Raising a lower bound one three-body moment at a time: 5 electrons in 6 orbitals of the radical cation of crotonaldehyde with its C2–H9 bond stretched to 1.40 Å

C₄H₆O⁺, the radical cation of crotonaldehyde (SMILES C/C=C/C=O, with its heavy atoms numbered from the left), with its C2–H9 bond stretched from 1.08 to 1.40 Å. Bond lengths in Å: C2–C3 1.36; C4–O 1.18. We keep 5 electrons in 6 atom-centred combinations of ROHF/6-31G* orbitals of the doublet, and freeze the other 32. They are 1 = p(C4), 2 = p(O), 3 = sp(C2→H9), 4 = s(H9), 5 = p(C2), 6 = p(C3).

Let a_p and b_p remove an up and a down electron from orbital p, and E_pq = a_p†a_q + b_p†b_q. Then H = Σ h_pq E_pq + ½ Σ (pq|rs) (E_pq E_rs − δ_qr E_ps) is defined by these rounded integrals, with h_pq = h_qp and (pq|rs) = (qp|rs) = (rs|pq). Any others are set to zero. That can drop small repulsion integrals, apart from their mean field, which we add to h. With that and the rounding, this H is only a model of the active space. Energies are in millihartree.
h11 = −1637, h22 = −1801, h33 = −2026, h44 = −1702, h55 = −1758, h66 = −1601, h12 = −181, h13 = 2, h14 = 6, h15 = 9, h16 = −93, h23 = 2, h24 = 4, h25 = −5, h26 = 12, h34 = −272, h35 = −1, h36 = 19, h45 = −8, h46 = −1, h56 = −123
(11|11) = 647, (11|22) = 388, (11|33) = 210, (11|44) = 184, (11|55) = 203, (11|66) = 313, (22|22) = 824, (22|33) = 180, (22|44) = 183, (22|55) = 169, (22|66) = 211, (33|33) = 768, (33|44) = 429, (33|55) = 582, (33|66) = 311, (44|44) = 753, (44|55) = 321, (44|66) = 211, (55|55) = 596, (55|66) = 329, (66|66) = 604
(12|12) = 7, (16|16) = 3, (34|34) = 11, (35|35) = 59, (36|36) = 2, (45|45) = 2, (56|56) = 6
(11|12) = −5, (11|14) = 3, (11|16) = −6, (11|36) = 2, (11|56) = −3, (22|12) = −13, (22|16) = −6, (22|24) = 4, (22|25) = 2, (22|26) = 4, (22|34) = 2, (22|35) = 4, (33|13) = 2, (33|25) = 2, (33|34) = −5, (33|56) = −19, (44|12) = 2, (44|34) = 9, (44|35) = 2, (44|46) = −2, (44|56) = −6, (55|25) = 2, (55|34) = −14, (55|56) = −13, (66|12) = −5, (66|16) = −5, (66|26) = 4, (66|34) = −5, (66|56) = −13
(35|36) = −6

E₀ is the lowest energy of this finite-basis H for N↑ = 3 up and N↓ = 2 down electrons. Write u_p = a_p†a_p and d_p = b_p†b_p for the occupations. ⟨H⟩ is linear in the moments, the expectation values of normal-ordered products, which make up the reduced density matrices (RDMs). As H is real, we can take the state to be real, so that a product and its adjoint have the same moment. Minimizing ⟨H⟩ over all values of the moments that meet a chosen set of necessary conditions is a semidefinite program, and gives a lower bound (the variational 2-RDM method, or bootstrap).

The N-representability conditions that we impose are:
- Sum rules: ⟨(N↑ − 3)X⟩ = ⟨(N↓ − 2)X⟩ = 0, where X is 1, a_p†a_q or b_p†b_q.
- Products of occupations have the moments of some probability distribution over determinants. Any other moment has the box bounds ±0.5.
- The square O†O has ⟨O†O⟩ ≥ 0 for every real combination O of the operators in a chosen basis, so that their moment matrix ⟨A†B⟩ is positive semidefinite. It has a block for each way of changing N↑ and N↓: a†a (with b†b and 1), a†b, b†a, aa, ba, bb, a†a†, a†b†, b†b†, a, b, a† and b†. Complete blocks give the P (pair), Q (hole pair) and G (particle–hole) conditions.

This H is small enough to diagonalize, so we do that first. To make a trial state, we take the main kets of the exact lowest state, and optimize and round their amplitudes. This trial state, which we don't normalize, gives an upper bound. In its kets, pq creates the singlet pair a_p†b_q† + a_q†b_p†, pp creates a_p†b_p†, and a lone p creates a_p†.
ψ = 50|12 33 6⟩ + 50|12 34 6⟩ + 50|22 33 6⟩ + 48|22 34 6⟩ + 43|12 34 5⟩ + 38|12 33 5⟩ + 35|22 34 5⟩ + 32|22 33 5⟩ + 28|12 44 6⟩ + 27|12 44 5⟩ + 26|22 44 6⟩ + 24|11 33 6⟩ + 24|11 34 6⟩ + 21|11 34 5⟩ + 21|22 44 5⟩ + 18|11 33 5⟩ + 14|11 44 5⟩ + 14|11 44 6⟩ − 13|34 66 2⟩ − 12|11 33 2⟩ + 12|22 33 1⟩ − 12|33 66 2⟩ − 11|11 34 2⟩ + 10|22 34 1⟩ + 9|26 34 5⟩ + 7|26 33 5⟩ − 7|44 66 2⟩ − 6|11 44 2⟩ + 6|26 44 5⟩ − 5|16 33 2⟩ − 5|16 34 2⟩ + 5|22 44 1⟩ − 5|34 66 1⟩ + 4|16 33 5⟩ + 4|16 34 5⟩ − 4|33 66 1⟩ − 3|12 55 6⟩ − 3|16 44 2⟩ + 3|16 44 5⟩ − 3|22 55 6⟩ − 3|34 56 2⟩ − 3|44 66 1⟩ + 2|12 33 4⟩ + 2|12 35 4⟩ − 2|33 56 2⟩ − 2|44 56 2⟩ − |12 36 5⟩ − |12 46 5⟩ − |15 34 2⟩ − |34 55 2⟩ − |34 56 1⟩
Its energy is U ≈ −6972.766, and its correlation energy, counted from the determinant of its most occupied natural orbitals, is 59. The orbitals hold 0.81, 1.18, 1.18, 0.82, 0.38 and 0.64 electrons, each rounded separately. By the gap we mean U minus the lower bound, and by a gain or loss a rise or fall of the lower bound.

Let T be a product that moves one or two electrons, and let Π project on a pattern of occupations of some spin orbitals that T leaves alone, its spectators. The Cauchy–Schwarz inequality gives |⟨ΠT⟩| ≤ √(⟨ΠT†T⟩⟨ΠTT†⟩), which is the condition from a 2×2 moment matrix. For T = a1†a2, say, T†T = u2(1 − u1) and TT† = u1(1 − u2). So the right side has the probabilities of the determinants that ΠT acts on and leads to, and our distribution gives both. With one spectator for a T that moves two electrons, or two for a T that moves one, the left sides for all the patterns share a single new three-body moment z: the average of T times the spectators' occupations. Each confines z to an interval, and if the intervals don't meet, the minimizer is ruled out.

We start with these operators in the basis:
Complete blocks: aa, ba, bb, a†a†, a†b†, b†b†
The bound is then −7011.3.

At each step we add one three-body moment with its inequalities. A candidate's conflict is the highest lower end of its intervals minus the lowest upper end, which is never positive in a true state. We work it out for every new moment whose patterns can all occur. Where it is positive, we shortlist the moments with the largest conflicts, the best by a cheap score that uses ψ, and a few at random. We try each candidate by solving again, and keep the best. Those that we show or work through are picked afterwards: the winner, and a random sample of the others. Choices are made before rounding, and ties or very near ties are broken arbitrarily. Gains, losses and computed bounds follow from the rounded gaps, so a very small gain or loss shows as zero. Moments, matrix entries, weights and other diagnostics are each rounded from unrounded values, so they can disagree in the last digits, or show as zero when small. Numbers are computed in floating point unless they are called proved. Proved bounds are rounded outwards, and the windows between them come from the printed numbers, as do percentages. By the minimizer we mean the optimal moments, taken near their analytic centre if they aren't unique.

Step 1. The gap is 38.5. We try 21 candidates, and show 7.
The off-diagonal moments that lower the minimizer's energy most, relative to ψ, are ⟨b1†b6⟩ = 0.16 (0.10 in ψ; coefficient −186 in ⟨H⟩, counting every term with this moment), ⟨b5†b6⟩ = 0.035 (0.003 in ψ; coefficient −246 in ⟨H⟩), ⟨a1†a6⟩ = 0.135 (0.115 in ψ; coefficient −186 in ⟨H⟩) and ⟨a3†b5†b3a5⟩ = −0.015 (−0.004 in ψ; coefficient 118 in ⟨H⟩).
The minimizer's likeliest determinants have these probabilities (and in ψ): u2u3u6d2d3 0.22 (0.053), u2u3u6d1d4 0.088 (0.064), u2u4u6d1d3 0.082 (0.064), u1u3u5d2d4 0.079 (0.039), u2u3u5d1d4 0.077 (0.041), u1u4u5d2d3 0.067 (0.036), u2u4u5d1d3 0.065 (0.037).
Take T = b3†b4 and z = ⟨u4u5T⟩. The minimizer has ⟨T⟩ = 0.465 (0.473 in ψ; coefficient −544 in ⟨H⟩), ⟨u4T⟩ = 0.171 (0.177 in ψ; coefficient 18 in ⟨H⟩) and ⟨u5T⟩ = 0.194 (0.179 in ψ; coefficient −28 in ⟨H⟩).
For u4 = 1 and u5 = 1, |z| ≤ √(0.0759 × 0.155) = 0.108.
For u4 = 1 and u5 = 0, |⟨u4T⟩ − z| ≤ √(0.0173 × 0.159) = 0.052, so 0.119 ≤ z ≤ 0.223.
For u4 = 0 and u5 = 1, |⟨u5T⟩ − z| ≤ √(0.17 × 0) = 0.000, so 0.194 ≤ z ≤ 0.194.
For u4 = 0 and u5 = 0, |⟨T⟩ − ⟨u4T⟩ − ⟨u5T⟩ + z| ≤ √(0.1575 × 0.257) = 0.201, so −0.301 ≤ z ≤ 0.101.
The conflict is 0.093, and adding z gains 11.4.
Other candidates:
T | spectators | conflict | gain
a5†a6 | u4, d3 | 0.090 | 4.2
a3†a5†a6a4 | d4 | 0.12 | 7.2
b1†b2 | u2, d4 | 0.086 | 2.0
a5†b2†b1a6 | u1 | 0.14 | 4.9
b3†b5 | u3, u4 | 0.0048 | 0.1
b3†b5 | u6, d4 | 0.0062 | 0.0
We keep T = b3†b4 with spectators u4 and u5.

Step 2. The gap is 27.11. We try 19 candidates, and show 9.
(a) Take T = a5†b2†b1a6 and z = ⟨u1T⟩. The minimizer has ⟨T⟩ = 0.157 (0.20 in ψ; coefficient 0 in ⟨H⟩).
For u1 = 1, |z| ≤ √(0 × 0.13) = 0.000.
For u1 = 0, |⟨T⟩ − z| ≤ √(0.201 × 0.0207) = 0.065, so 0.092 ≤ z ≤ 0.222.
The conflict is 0.092, and adding z gains 2.60.
(b) Take T = b3†b4 and z = ⟨u2d2T⟩. The minimizer has ⟨T⟩ = 0.460 (0.473 in ψ; coefficient −544 in ⟨H⟩), ⟨u2T⟩ = 0.284 (0.294 in ψ; coefficient 4 in ⟨H⟩) and ⟨d2T⟩ = 0.222 (0.26 in ψ; coefficient 4 in ⟨H⟩).
For u2 = 1 and d2 = 1, |z| ≤ √(0.0038 × 0.217) = 0.029.
For u2 = 1 and d2 = 0, |⟨u2T⟩ − z| ≤ √(0.2003 × 0.213) = 0.207, so 0.077 ≤ z ≤ 0.491.
For u2 = 0 and d2 = 1, |⟨d2T⟩ − z| ≤ √(0.137 × 0.1349) = 0.136, so 0.086 ≤ z ≤ 0.358.
For u2 = 0 and d2 = 0, |⟨T⟩ − ⟨u2T⟩ − ⟨d2T⟩ + z| ≤ √(0.075 × 0.0083) = 0.025, so 0.021 ≤ z ≤ 0.071.
The conflict is 0.057, and adding z gains 0.93.
Other candidates:
T | spectators | conflict | gain
a1†a2 | u3, d4 | 0.080 | 0.56
a1†a2 | u4, d3 | 0.083 | 0.63
a1†a2 | u4, d4 | 0.086 | 0.59
a1†a2 | u6, d1 | 0.057 | 0.97
a3†b2†b1a4 | u5 | 0.0037 | 0.00
a5†b2†b1a6 | u2 | 0.092 | 2.55
b3†b4 | u2, u4 | 0.10 | 1.41
We keep T = a5†b2†b1a6 with spectator u1.

Step 3. The gap is 24.51. We try 19 candidates, and show 8.
Off the diagonal, the energy is lowered most by ⟨b1†b6⟩ = 0.16 (0.10 in ψ; coefficient −186 in ⟨H⟩), ⟨b5†b6⟩ = 0.04 (0.00 in ψ; coefficient −246 in ⟨H⟩), ⟨a1†a6⟩ = 0.147 (0.115 in ψ; coefficient −186 in ⟨H⟩) and ⟨a3†b5†b3a5⟩ = −0.023 (−0.004 in ψ; coefficient 118 in ⟨H⟩).
(a) Take T = b3†b4 and z = ⟨u2u4T⟩. The minimizer has ⟨T⟩ = 0.460 (0.473 in ψ; coefficient −544 in ⟨H⟩), ⟨u2T⟩ = 0.287 (0.294 in ψ; coefficient 4 in ⟨H⟩) and ⟨u4T⟩ = 0.170 (0.177 in ψ; coefficient 18 in ⟨H⟩).
For u2 = 1 and u4 = 1, |z| ≤ √(0.0496 × 0.165) = 0.090.
For u2 = 1 and u4 = 0, |⟨u2T⟩ − z| ≤ √(0.1483 × 0.270) = 0.200, so 0.087 ≤ z ≤ 0.487.
For u2 = 0 and u4 = 1, |⟨u4T⟩ − z| ≤ √(0.0488 × 0.135) = 0.081, so 0.089 ≤ z ≤ 0.251.
For u2 = 0 and u4 = 0, |⟨T⟩ − ⟨u2T⟩ − ⟨u4T⟩ + z| ≤ √(0.17 × 0) = 0.000, so −0.003 ≤ z ≤ −0.003.
The conflict is 0.092, and adding z gains 1.48.
(b) Take T = a1†b6†b5a2 and z = ⟨u6T⟩. The minimizer has ⟨T⟩ = 0.0120 (0.001 in ψ; coefficient 0 in ⟨H⟩).
For u6 = 1, |z| ≤ √(0.017 × 0) = 0.0000.
For u6 = 0, |⟨T⟩ − z| ≤ √(0.0000082 × 0.013) = 0.0003, so 0.0117 ≤ z ≤ 0.0123.
The conflict is 0.0117, and adding z gains 0.13.
Other candidates:
T | spectators | conflict | gain
a1†a2 | u4, d3 | 0.081 | 0.66
a3†a4 | u2, d2 | 0.061 | 0.73
a3†a4 | u2, d4 | 0.084 | 1.49
b3†b4 | u2, u3 | 0.084 | 1.51
b3†b4 | u2, d2 | 0.071 | 1.07
b1†b3†b4b2 | u2 | 0.13 | 1.79
We keep T = b1†b3†b4b2 with spectator u2.

Step 4. The gap is 22.72. We try 18 candidates, and show 7.
The minimizer's likeliest determinants have these probabilities (and in ψ): u2u3u6d2d3 0.14 (0.053), u2u3u6d1d4 0.10 (0.064), u1u4u5d2d3 0.075 (0.036), u2u4u6d1d3 0.069 (0.064), u1u3u6d2d4 0.066 (0.053), u2u4u5d1d3 0.065 (0.037), u1u4u6d2d3 0.060 (0.053).
(a) Take T = a3†a4 and z = ⟨d4d6T⟩. The minimizer has ⟨T⟩ = 0.465 (0.472 in ψ; coefficient −544 in ⟨H⟩), ⟨d4T⟩ = 0.176 (0.1794 in ψ; coefficient 18 in ⟨H⟩) and ⟨d6T⟩ = 0.036 (0.012 in ψ; coefficient −10 in ⟨H⟩).
For d4 = 1 and d6 = 1, |z| ≤ √(0.051 × 0) = 0.000.
For d4 = 1 and d6 = 0, |⟨d4T⟩ − z| ≤ √(0.0458 × 0.320) = 0.121, so 0.055 ≤ z ≤ 0.297.
For d4 = 0 and d6 = 1, |⟨d6T⟩ − z| ≤ √(0.0019 × 0.024) = 0.007, so 0.029 ≤ z ≤ 0.043.
For d4 = 0 and d6 = 0, |⟨T⟩ − ⟨d4T⟩ − ⟨d6T⟩ + z| ≤ √(0.306 × 0.2486) = 0.276, so −0.529 ≤ z ≤ 0.023.
The conflict is 0.055, and adding z gains 1.79.
(b) Take T = a3†b1†b2a4 and z = ⟨u1T⟩. The minimizer has ⟨T⟩ = 0.163 (0.21 in ψ; coefficient 0 in ⟨H⟩).
For u1 = 1, |z| ≤ √(0.139 × 0.0225) = 0.056.
For u1 = 0, |⟨T⟩ − z| ≤ √(0.00044 × 0.20) = 0.009, so 0.154 ≤ z ≤ 0.172.
The conflict is 0.098, and adding z gains 1.22.
Other candidates:
T | spectators | conflict | gain
a3†a4 | u2, d3 | 0.047 | 1.00
a3†a4 | d2, d4 | 0.050 | 1.41
b1†b2 | u2, u4 | 0.064 | 0.97
a4†b1†b5a5 | u3 | 0.00028 | 0.00
a1†b5†b4a4 | d2 | 0.0014 | 0.00
We keep T = a3†a4 with spectators d4 and d6.

Step 5. The gap is 20.93. We try 20 candidates, and show 7.
Off the diagonal, the energy is lowered most by ⟨b1†b6⟩ = 0.15 (0.10 in ψ; coefficient −186 in ⟨H⟩), ⟨b5†b6⟩ = 0.04 (0.00 in ψ; coefficient −246 in ⟨H⟩), ⟨a1†a6⟩ = 0.145 (0.115 in ψ; coefficient −186 in ⟨H⟩) and ⟨a3†b5†b3a5⟩ = −0.027 (−0.004 in ψ; coefficient 118 in ⟨H⟩).
(a) Take T = a2†b1†b2a3 and z = ⟨u4T⟩. The minimizer has ⟨T⟩ = 0.00853 (0.001 in ψ; coefficient 0 in ⟨H⟩).
For u4 = 1, |z| ≤ √(0.0003324 × 0.1429) = 0.00689.
For u4 = 0, |⟨T⟩ − z| ≤ √(0.14 × 0.000000000028) = 0.00000, so 0.00853 ≤ z ≤ 0.00853.
The conflict is 0.00164, and adding z gains 0.00.
(b) Take T = a3†b1†b2a4 and z = ⟨u2T⟩. The minimizer has ⟨T⟩ = 0.160 (0.21 in ψ; coefficient 0 in ⟨H⟩).
For u2 = 1, |z| ≤ √(0.0078 × 0.199) = 0.039.
For u2 = 0, |⟨T⟩ − z| ≤ √(0.135 × 0.0064) = 0.029, so 0.131 ≤ z ≤ 0.189.
The conflict is 0.092, and adding z gains 1.42.
Other candidates:
T | spectators | conflict | gain
a1†a2 | u3, d2 | 0.038 | 1.01
a3†a4 | u2, d1 | 0.018 | 0.32
a3†a4 | u2, d3 | 0.025 | 1.07
a1†a3†a4a2 | d2 | 0.083 | 1.24
b1†b2 | u2, u4 | 0.036 | 1.13
We keep T = a3†b1†b2a4 with spectator u2.

Step 6. The gap is 19.51. We try 21 candidates, and show 7.
(a) Take T = a3†a4 and z = ⟨u5d3T⟩. The minimizer has ⟨T⟩ = 0.4673 (0.472 in ψ; coefficient −544 in ⟨H⟩), ⟨u5T⟩ = 0.1884 (0.178 in ψ; coefficient −28 in ⟨H⟩) and ⟨d3T⟩ = 0.2856 (0.292 in ψ; coefficient −10 in ⟨H⟩).
For u5 = 1 and d3 = 1, |z| ≤ √(0.1479 × 0.05464) = 0.0899.
For u5 = 1 and d3 = 0, |⟨u5T⟩ − z| ≤ √(0.06974 × 0.1096) = 0.0874, so 0.1010 ≤ z ≤ 0.2758.
For u5 = 0 and d3 = 1, |⟨d3T⟩ − z| ≤ √(0.1499 × 0.2173) = 0.1805, so 0.1051 ≤ z ≤ 0.4661.
For u5 = 0 and d3 = 0, |⟨T⟩ − ⟨u5T⟩ − ⟨d3T⟩ + z| ≤ √(0.03706 × 0.2107) = 0.0884, so −0.0817 ≤ z ≤ 0.0951.
The conflict is 0.0152, and adding z gains 2.36.
(b) Take T = a1†b5†b1a2 and z = ⟨d2T⟩. The minimizer has ⟨T⟩ = 0.039 (0.00 in ψ; coefficient 0 in ⟨H⟩).
For d2 = 1, |z| ≤ √(0 × 0.0044) = 0.000.
For d2 = 0, |⟨T⟩ − z| ≤ √(0.34 × 0) = 0.000, so 0.039 ≤ z ≤ 0.039.
The conflict is 0.039, and adding z gains 0.15.
Other candidates:
T | spectators | conflict | gain
b2†b5 | u1, u2 | 0.036 | 0.22
b3†b4 | u4, d1 | 0.017 | 0.02
b4†b6 | u1, u2 | 0.012 | 0.02
a3†b5†b3a6 | u4 | 0.031 | 0.40
a4†b5†b3a6 | u3 | 0.033 | 0.21
We keep T = a3†a4 with spectators u5 and d3.

Step 7. The gap is 17.15. We try 21 candidates, and show 7.
Off the diagonal, the energy is lowered most by ⟨b1†b6⟩ = 0.15 (0.10 in ψ; coefficient −186 in ⟨H⟩), ⟨b5†b6⟩ = 0.04 (0.00 in ψ; coefficient −246 in ⟨H⟩), ⟨a1†a6⟩ = 0.145 (0.115 in ψ; coefficient −186 in ⟨H⟩) and ⟨a3†b5†b3a5⟩ = −0.026 (−0.004 in ψ; coefficient 118 in ⟨H⟩).
The minimizer's likeliest determinants have these probabilities (and in ψ): u2u3u6d2d3 0.11 (0.053), u2u3u6d1d4 0.081 (0.064), u2u4u6d1d3 0.077 (0.064), u1u3u6d2d4 0.056 (0.053), u1u4u6d2d3 0.056 (0.053), u2u3u5d1d4 0.052 (0.041), u2u4u5d1d3 0.047 (0.037).
(a) Take T = b2†b5 and z = ⟨u3d3T⟩. The minimizer has ⟨T⟩ = 0.091 (0.01 in ψ; coefficient −10 in ⟨H⟩), ⟨u3T⟩ = 0.034 (0.007 in ψ; coefficient 4 in ⟨H⟩) and ⟨d3T⟩ = 0.033 (0.007 in ψ; coefficient 4 in ⟨H⟩).
For u3 = 1 and d3 = 1, |z| ≤ √(0.0036 × 0.182) = 0.026.
For u3 = 1 and d3 = 0, |⟨u3T⟩ − z| ≤ √(0.0034 × 0.144) = 0.022, so 0.012 ≤ z ≤ 0.056.
For u3 = 0 and d3 = 1, |⟨d3T⟩ − z| ≤ √(0 × 0.14) = 0.000, so 0.033 ≤ z ≤ 0.033.
For u3 = 0 and d3 = 0, |⟨T⟩ − ⟨u3T⟩ − ⟨d3T⟩ + z| ≤ √(0.0198 × 0.032) = 0.025, so −0.049 ≤ z ≤ 0.001.
The conflict is 0.032, and adding z gains 0.04.
(b) Take T = a1†b6†b2a2 and z = ⟨u3T⟩. The minimizer has ⟨T⟩ = 0.046 (0.027 in ψ; coefficient 0 in ⟨H⟩).
For u3 = 1, |z| ≤ √(0.17 × 0) = 0.000.
For u3 = 0, |⟨T⟩ − z| ≤ √(0.049 × 0.0113) = 0.024, so 0.022 ≤ z ≤ 0.070.
The conflict is 0.022, and adding z gains 0.10.
Other candidates:
T | spectators | conflict | gain
a3†a4 | d4, d5 | 0.013 | 0.72
b3†b4 | u4, d1 | 0.018 | 0.01
b3†b4 | u4, d5 | 0.016 | 0.58
a3†b3†b5a5 | u4 | 0.022 | 0.25
a1†b6†b5a3 | u5 | 0.00042 | 0.00
We keep T = a3†a4 with spectators d4 and d5.

Step 8. The gap is 16.43. We try 20 candidates, and show 11.
Take T = a1†a4†a6a3 and z = ⟨u2T⟩. The minimizer has ⟨T⟩ = −0.032 (−0.052 in ψ; coefficient 0 in ⟨H⟩).
For u2 = 1, |z| ≤ √(0.27 × 0) = 0.000.
For u2 = 0, |⟨T⟩ − z| ≤ √(0 × 0.086) = 0.000, so −0.032 ≤ z ≤ −0.032.
The conflict is 0.032, and adding z gains 0.01.
Other candidates:
T | spectators | conflict | gain
a1†a6 | u2, u3 | 0.020 | 0.10
a3†a4 | d1, d3 | 0.017 | 0.00
a3†a4 | d1, d4 | 0.017 | 0.00
a3†a6 | u4, d5 | 0.033 | 0.23
a4†a5 | u3, d5 | 0.034 | 0.29
a4†a5 | u6, d5 | 0.034 | 0.01
b1†b5 | u1, u6 | 0.0020 | 0.00
b3†b4 | u4, d1 | 0.018 | 0.01
a2†b3†b4a4 | u3 | 0.0049 | 0.00
a1†b5†b1a2 | d2 | 0.031 | 0.12
We keep T = a4†a5 with spectators u3 and d5.

Step 9. The gap is 16.14. We try 20 candidates, and show 10.
Off the diagonal, the energy is lowered most by ⟨b1†b6⟩ = 0.15 (0.10 in ψ; coefficient −186 in ⟨H⟩), ⟨b5†b6⟩ = 0.032 (0.003 in ψ; coefficient −246 in ⟨H⟩), ⟨a1†a6⟩ = 0.142 (0.115 in ψ; coefficient −186 in ⟨H⟩) and ⟨a3†b5†b3a5⟩ = −0.020 (−0.004 in ψ; coefficient 118 in ⟨H⟩).
(a) Take T = a1†a4†a6a3 and z = ⟨u2T⟩. The minimizer has ⟨T⟩ = −0.034 (−0.052 in ψ; coefficient 0 in ⟨H⟩).
For u2 = 1, |z| ≤ √(0.27 × 0) = 0.000.
For u2 = 0, |⟨T⟩ − z| ≤ √(0 × 0.087) = 0.000, so −0.034 ≤ z ≤ −0.034.
The conflict is 0.034, and adding z gains 0.03.
(b) Take T = b3†b4 and z = ⟨u3d1T⟩. The minimizer has ⟨T⟩ = 0.4628 (0.473 in ψ; coefficient −544 in ⟨H⟩), ⟨u3T⟩ = 0.2931 (0.2954 in ψ; coefficient −10 in ⟨H⟩) and ⟨d1T⟩ = 0.2037 (0.198 in ψ; coefficient 0 in ⟨H⟩).
For u3 = 1 and d1 = 1, |z| ≤ √(0.1510 × 0.07612) = 0.1072.
For u3 = 1 and d1 = 0, |⟨u3T⟩ − z| ≤ √(0.1633 × 0.1987) = 0.1801, so 0.1130 ≤ z ≤ 0.4732.
For u3 = 0 and d1 = 1, |⟨d1T⟩ − z| ≤ √(0.04189 × 0.1486) = 0.0789, so 0.1248 ≤ z ≤ 0.2826.
For u3 = 0 and d1 = 0, |⟨T⟩ − ⟨u3T⟩ − ⟨d1T⟩ + z| ≤ √(0.05947 × 0.1479) = 0.0938, so −0.0598 ≤ z ≤ 0.1278.
The conflict is 0.0176, and adding z gains 0.00.
Other candidates:
T | spectators | conflict | gain
a1†a6 | u2, u4 | 0.018 | 0.11
a1†a6 | u3, u5 | 0.017 | 0.08
a3†a4 | d2, d4 | 0.012 | 0.06
b2†b5 | u1, u2 | 0.029 | 0.13
a1†b2†b6a2 | d1 | 0.0052 | 0.06
b3†b4 | u4, d1 | 0.017 | 0.02
b3†b5 | u2, d2 | 0.030 | 0.03
a3†b3†b5a5 | u4 | 0.021 | 0.45
We keep T = a3†b3†b5a5 with spectator u4.

Step 10. The gap is 15.69. We try 21 candidates, and show 7.
The minimizer's likeliest determinants have these probabilities (and in ψ): u2u3u6d2d3 0.13 (0.053), u2u4u6d1d3 0.084 (0.064), u2u3u6d1d4 0.080 (0.064), u1u4u6d2d3 0.059 (0.053), u1u3u6d2d4 0.056 (0.053), u2u3u5d1d4 0.051 (0.041), u2u4u5d1d3 0.047 (0.037).
(a) Take T = a1†a6 and z = ⟨u3u5T⟩. The minimizer has ⟨T⟩ = 0.1421 (0.115 in ψ; coefficient −186 in ⟨H⟩), ⟨u3T⟩ = 0.1080 (0.07 in ψ; coefficient 0 in ⟨H⟩) and ⟨u5T⟩ = 0.0341 (0.0310 in ψ; coefficient 0 in ⟨H⟩).
For u3 = 1 and u5 = 1, |z| ≤ √(0 × 0.081) = 0.0000.
For u3 = 1 and u5 = 0, |⟨u3T⟩ − z| ≤ √(0.2700 × 0.03131) = 0.0919, so 0.0161 ≤ z ≤ 0.1999.
For u3 = 0 and u5 = 1, |⟨u5T⟩ − z| ≤ √(0.00779 × 0.0866) = 0.0260, so 0.0081 ≤ z ≤ 0.0601.
For u3 = 0 and u5 = 0, |⟨T⟩ − ⟨u3T⟩ − ⟨u5T⟩ + z| ≤ √(0.138 × 0.000559) = 0.0088, so −0.0088 ≤ z ≤ 0.0088.
The conflict is 0.0161, and adding z gains 0.07.
(b) Take T = b1†b2 and z = ⟨u2u3T⟩. The minimizer has ⟨T⟩ = 0.4245 (0.443 in ψ; coefficient −362 in ⟨H⟩), ⟨u2T⟩ = 0.2868 (0.297 in ψ; coefficient −26 in ⟨H⟩) and ⟨u3T⟩ = 0.2574 (0.263 in ψ; coefficient 0 in ⟨H⟩).
For u2 = 1 and u3 = 1, |z| ≤ √(0.1935 × 0.1957) = 0.1946.
For u2 = 1 and u3 = 0, |⟨u2T⟩ − z| ≤ √(0.04439 × 0.1518) = 0.0821, so 0.2047 ≤ z ≤ 0.3689.
For u2 = 0 and u3 = 1, |⟨u3T⟩ − z| ≤ √(0.1433 × 0.02947) = 0.0650, so 0.1924 ≤ z ≤ 0.3224.
For u2 = 0 and u3 = 0, |⟨T⟩ − ⟨u2T⟩ − ⟨u3T⟩ + z| ≤ √(0.1293 × 0.04215) = 0.0738, so 0.0459 ≤ z ≤ 0.1935.
The conflict is 0.0112, and adding z gains 0.32.
Other candidates:
T | spectators | conflict | gain
a2†a5 | u1, u4 | 0.026 | 0.09
a3†a4 | d1, d3 | 0.019 | 0.02
a3†a4 | d2, d3 | 0.013 | 0.04
b2†b5 | u1, u2 | 0.029 | 0.15
b3†b4 | u4, d2 | 0.011 | 0.06
We keep T = b1†b2 with spectators u2 and u3.

Step 11. The gap is 15.37. We try 21 candidates, and show 8.
Off the diagonal, the energy is lowered most by ⟨b1†b6⟩ = 0.15 (0.10 in ψ; coefficient −186 in ⟨H⟩), ⟨b5†b6⟩ = 0.032 (0.003 in ψ; coefficient −246 in ⟨H⟩), ⟨a1†a6⟩ = 0.143 (0.115 in ψ; coefficient −186 in ⟨H⟩) and ⟨a3†b5†b3a5⟩ = −0.018 (−0.004 in ψ; coefficient 118 in ⟨H⟩).
(a) Take T = a3†a4 and z = ⟨u2d4T⟩. The minimizer has ⟨T⟩ = 0.4648 (0.472 in ψ; coefficient −544 in ⟨H⟩), ⟨u2T⟩ = 0.2917 (0.2937 in ψ; coefficient 4 in ⟨H⟩) and ⟨d4T⟩ = 0.1758 (0.179 in ψ; coefficient 18 in ⟨H⟩).
For u2 = 1 and d4 = 1, |z| ≤ √(0.03921 × 0.1977) = 0.0880.
For u2 = 1 and d4 = 0, |⟨u2T⟩ − z| ≤ √(0.1623 × 0.2419) = 0.1981, so 0.0936 ≤ z ≤ 0.4898.
For u2 = 0 and d4 = 1, |⟨d4T⟩ − z| ≤ √(0.06195 × 0.1162) = 0.0848, so 0.0910 ≤ z ≤ 0.2606.
For u2 = 0 and d4 = 0, |⟨T⟩ − ⟨u2T⟩ − ⟨d4T⟩ + z| ≤ √(0.1386 × 0.03715) = 0.0718, so −0.0691 ≤ z ≤ 0.0745.
The conflict is 0.0191, and adding z gains 0.42.
(b) Take T = b2†b6 and z = ⟨u1u2T⟩. The minimizer has ⟨T⟩ = 0.1437 (0.10 in ψ; coefficient 24 in ⟨H⟩), ⟨u1T⟩ = 0.0600 (0.034 in ψ; coefficient 0 in ⟨H⟩) and ⟨u2T⟩ = 0.1001 (0.074 in ψ; coefficient 8 in ⟨H⟩).
For u1 = 1 and u2 = 1, |z| ≤ √(0.0123 × 0.00563) = 0.0083.
For u1 = 1 and u2 = 0, |⟨u1T⟩ − z| ≤ √(0.00855 × 0.2700) = 0.0480, so 0.0120 ≤ z ≤ 0.1080.
For u1 = 0 and u2 = 1, |⟨u2T⟩ − z| ≤ √(0.03236 × 0.2244) = 0.0852, so 0.0149 ≤ z ≤ 0.1853.
For u1 = 0 and u2 = 0, |⟨T⟩ − ⟨u1T⟩ − ⟨u2T⟩ + z| ≤ √(0 × 0.0034) = 0.0000, so 0.0164 ≤ z ≤ 0.0164.
The conflict is 0.0081, and adding z gains 0.20.
Other candidates:
T | spectators | conflict | gain
a1†a2 | d2, d3 | 0.011 | 0.05
a1†a6 | u2, d2 | 0.017 | 0.04
a3†a4 | u1, d3 | 0.010 | 0.23
a1†a4†a6a3 | u5 | 0.025 | 0.02
b3†b4 | u2, u4 | 0.013 | 0.07
a2†b4†b6a5 | d2 | 0.0013 | 0.00
We keep T = a3†a4 with spectators u2 and d4.

Step 12. The gap is 14.95. We try 21 candidates, and show 8.
(a) Take T = a1†a6 and z = ⟨u3u5T⟩. The minimizer has ⟨T⟩ = 0.1436 (0.115 in ψ; coefficient −186 in ⟨H⟩), ⟨u3T⟩ = 0.1055 (0.07 in ψ; coefficient 0 in ⟨H⟩) and ⟨u5T⟩ = 0.0339 (0.0310 in ψ; coefficient 0 in ⟨H⟩).
For u3 = 1 and u5 = 1, |z| ≤ √(0 × 0.085) = 0.0000.
For u3 = 1 and u5 = 0, |⟨u3T⟩ − z| ≤ √(0.2614 × 0.02995) = 0.0885, so 0.0170 ≤ z ≤ 0.1940.
For u3 = 0 and u5 = 1, |⟨u5T⟩ − z| ≤ √(0.00771 × 0.0838) = 0.0254, so 0.0085 ≤ z ≤ 0.0593.
For u3 = 0 and u5 = 0, |⟨T⟩ − ⟨u3T⟩ − ⟨u5T⟩ + z| ≤ √(0.1489 × 0.00302) = 0.0212, so −0.0254 ≤ z ≤ 0.0170.
The conflict is 0.0170, and adding z gains 0.06.
(b) Take T = b2†b5 and z = ⟨u1u2T⟩. The minimizer has ⟨T⟩ = 0.077 (0.01 in ψ; coefficient −10 in ⟨H⟩), ⟨u1T⟩ = 0.036 (0.003 in ψ; coefficient 0 in ⟨H⟩) and ⟨u2T⟩ = 0.052 (0.01 in ψ; coefficient 4 in ⟨H⟩).
For u1 = 1 and u2 = 1, |z| ≤ √(0.0078 × 0.0055) = 0.007.
For u1 = 1 and u2 = 0, |⟨u1T⟩ − z| ≤ √(0 × 0.27) = 0.000, so 0.036 ≤ z ≤ 0.036.
For u1 = 0 and u2 = 1, |⟨u2T⟩ − z| ≤ √(0.0121 × 0.230) = 0.053, so −0.001 ≤ z ≤ 0.105.
For u1 = 0 and u2 = 0, |⟨T⟩ − ⟨u1T⟩ − ⟨u2T⟩ + z| ≤ √(0 × 0.0032) = 0.000, so 0.011 ≤ z ≤ 0.011.
The conflict is 0.029, and adding z gains 0.12.
Other candidates:
T | spectators | conflict | gain
a1†a2 | u4, d1 | 0.014 | 0.05
a1†a6 | u2, u4 | 0.019 | 0.09
a1†a6 | u2, d2 | 0.018 | 0.05
a3†a4 | d1, d4 | 0.014 | 0.00
b2†b4 | u4, d1 | 0.0025 | 0.00
a1†b5†b1a2 | d2 | 0.033 | 0.18
We keep T = a1†b5†b1a2 with spectator d2.

With 12 three-body moments, the bound is −6987.54 and the gap is 14.77. We stop here to keep the program small. This is what each of the earlier moments is now worth:
T | spectators | gain when added | loss if removed now
b3†b4 | u4, u5 | 11.4 | 5.35
a5†b2†b1a6 | u1 | 2.60 | 2.47
b1†b3†b4b2 | u2 | 1.79 | 1.84
a3†a4 | d4, d6 | 1.79 | 1.80
a3†b1†b2a4 | u2 | 1.42 | 0.04
a3†a4 | u5, d3 | 2.36 | 2.13
a3†a4 | d4, d5 | 0.72 | 1.25
a4†a5 | u3, d5 | 0.29 | 0.51
a3†b3†b5a5 | u4 | 0.45 | 0.54
b1†b2 | u2, u3 | 0.32 | 0.66
a3†a4 | u2, d4 | 0.42 | 0.42
For comparison, complete P, Q and G conditions with our distribution over determinants but none of these inequalities would leave a gap of 3.76. Adding the T1 and T2 conditions as well, ⟨O†O + OO†⟩ ≥ 0 for every cubic O, would leave 2.336.

The sum-of-squares certificate for the conditions that we chose, rounded to rational numbers and verified in exact arithmetic, proves E₀ ≥ −6987.54.

With the trial state, we have proved −6987.54 ≤ E₀ ≤ −6972.76, a window of 14.78, or 25% of ψ's correlation energy. Our earlier diagonalization gave E₀ ≈ −6975.09, so the lower bound is off by 12.45 and the upper by 2.33.